A trapped atom with Weyl spin–orbit coupling

A spin-½ particle in three continuum dimensions has H = ½p² + ½r² + 1.5σ·p − 0.2σ·L, with Pauli matrices σ and ħ = m = 1. Enclose E, the third level of total angular momentum J = 1/2.

Bounds, including intermediate ones, are rounded outwards (lower ones down, upper ones up). Relative gaps and percentages come from the printed numbers.

The oscillator states (n, ℓ) in this sector have ℓ = 0 or 1, and energy 2n + ℓ + 3/2. On them σ·L = 0 and −2. The term in σ·p joins (n, 0) to (n, 1), with the squared element 2.25(n + 3/2), and (n, 1) to (n + 1, 0), with 2.25(n + 1). The sector is a chain with energies aᵢ and bonds bᵢ from i to i + 1:
i | n, ℓ | aᵢ | bᵢ²
0 | 0, 0 | 1.5 | 3.375
1 | 0, 1 | 2.9 | 2.25
2 | 1, 0 | 3.5 | 5.625
3 | 1, 1 | 4.9 | 4.5
4 | 2, 0 | 5.5 | 7.875
5 | 2, 1 | 6.9 | 6.75
6 | 3, 0 | 7.5 | 81/8
7 | 3, 1 | 8.9 | 9
8 | 4, 0 | 9.5 | 99/8
9 | 4, 1 | 10.9 | 11.25
10 | 5, 0 | 11.5 | 14.625
11 | 5, 1 | 12.9 | 13.5
12 | 6, 0 | 13.5 | 16.875
13 | 6, 1 | 14.9 | 15.75

Cutting the chain gives upper bounds. For lower bounds, Cauchy–Schwarz trades each bond b of the tail for shifts −w and −b²/w of its two sites. If the tail then stays above ε, there are at most as many levels below ε as negative pivots dᵢ = aᵢ − ε − bᵢ²/dᵢ₊₁.

Keep 6 sites, with w = 2.6 from b₅ on. Site 6 becomes 7.5 − 2.6 − 6.75/2.6 ≥ 2.30, and site 7 becomes 8.9 − 2.6 − (81/8)/2.6 ≥ 2.40. Every two sites these rise by 1.1 and 1.1. At ε = 2.30:
  d₅ = 4.6 − 2.6 ≈ 2.00
  d₄ = 3.2 − 7.875/2.00 ≈ −0.7375
  d₃ = 2.6 + 4.5/0.7375 ≈ 8.702
  d₂ = 1.2 − 5.625/8.702 ≈ 0.5536
  d₁ = 0.6 − 2.25/0.5536 ≈ −3.464
  d₀ = −0.8 + 3.375/3.464 ≈ 0.17
With two negative pivots, E ≥ 2.30. The plain cut at ε = 3.04 has
  d₅ = 3.86
  d₄ = 2.46 − 7.875/3.86 ≈ 0.4198
  d₃ = 1.86 − 4.5/0.4198 ≈ −8.86
  d₂ = 0.46 + 5.625/8.86 ≈ 1.095
  d₁ = −0.14 − 2.25/1.095 ≈ −2.1948
  d₀ = −1.54 + 3.375/2.1948 ≈ −0.0023
With three negative pivots, E ≤ 3.04.

Keep 12 sites, with w alternating between 1.5 and 1.6 from b₁₁ on. Site 12 becomes 13.5 − 1.6 − 13.5/1.5 ≥ 2.90000, and site 13 becomes 14.9 − 1.5 − 16.875/1.6 ≥ 2.85312. Every two sites these rise by 0.50 and 0.59. At ε = 2.42962:
  d₁₁ = 10.47038 − 1.5 ≈ 8.97038
  d₁₀ = 9.07038 − 14.625/8.97038 ≈ 7.4400142853
  d₉ = 8.47038 − 11.25/7.4400142853 ≈ 6.9582861291
  d₈ = 7.07038 − (99/8)/6.9582861291 ≈ 5.2919248215
  d₇ = 6.47038 − 9/5.2919248215 ≈ 4.7696755676
  d₆ = 5.07038 − (81/8)/4.7696755676 ≈ 2.9475941089
  d₅ = 4.47038 − 6.75/2.9475941089 ≈ 2.1803767802
  d₄ = 3.07038 − 7.875/2.1803767802 ≈ −0.541381083
  d₃ = 2.47038 + 4.5/0.541381083 ≈ 10.7824547
  d₂ = 1.07038 − 5.625/10.7824547 ≈ 0.54869916
  d₁ = 0.47038 − 2.25/0.54869916 ≈ −3.630228
  d₀ = −0.92962 + 3.375/3.630228 ≈ 0.000074
With two negative pivots, E ≥ 2.42962. The plain cut at ε = 2.42994 has
  d₁₁ = 10.47006
  d₁₀ = 9.07006 − 14.625/10.47006 ≈ 7.67322
  d₉ = 8.47006 − 11.25/7.67322 ≈ 7.0039219
  d₈ = 7.07006 − (99/8)/7.0039219 ≈ 5.30319278
  d₇ = 6.47006 − 9/5.30319278 ≈ 4.77296914
  d₆ = 5.07006 − (81/8)/4.77296914 ≈ 2.948738931
  d₅ = 4.47006 − 6.75/2.948738931 ≈ 2.180945854
  d₄ = 3.07006 − 7.875/2.180945854 ≈ −0.54075867
  d₃ = 2.47006 + 4.5/0.54075867 ≈ 10.791702
  d₂ = 1.07006 − 5.625/10.791702 ≈ 0.5488262
  d₁ = 0.47006 − 2.25/0.5488262 ≈ −3.629599
  d₀ = −0.92994 + 3.375/3.629599 ≈ −0.000085
With three negative pivots, E ≤ 2.42994.

In exact arithmetic, with gaps relative to the oscillator energy 1:
sites | first w | lower | upper | relative gap | seconds
3 | 2.7 | 0.6 | 5.2 | 4.6 | 0.03
4 | 2.4 | 1.2 | 4.4 | 3.2 | 0.03
5 | 2.9 | 1.7 | 3.8 | 2.1 | 0.03
6 | 2.6 | 2.30 | 3.04 | 0.74 | 0.04
8 | 1.8 | 2.42 | 2.53 | 0.11 | 0.03
10 | 1.6 | 2.4290 | 2.4374 | 0.0084 | 0.03
12 | 1.5 | 2.42962 | 2.42994 | 3.2e-4 | 0.03
15 | 1.5 | 2.42964842 | 2.42964918 | 7.6e-7 | 0.03
18 | 1.3 | 2.42964845252 | 2.42964845319 | 6.7e-10 | 0.04

The eigenstate's weights on sites 0 to 11 are about 0.09972, 0.02554, 0.19086, 0.00923, 0.14178, 0.23485, 0.18245, 0.08119, 0.02609, 0.00666, 0.00135 and 2.4e-4 (uncertified). Second-order perturbation theory from site 2 gives 3.5 + 2.25/0.6 − 5.625/1.4 ≈ 3.232, which is above the best upper bound by 80% of 1.

The lowest level at four values of J:
J | without σ·p | lower | upper
1/2 | 1.5 | −0.14874 | −0.14873
3/2 | 2.3 | 0.31134 | 0.31135
5/2 | 3.1 | 0.85383 | 0.85384
7/2 | 3.9 | 1.44547 | 1.44548
Of these, J = 1/2 is the lowest.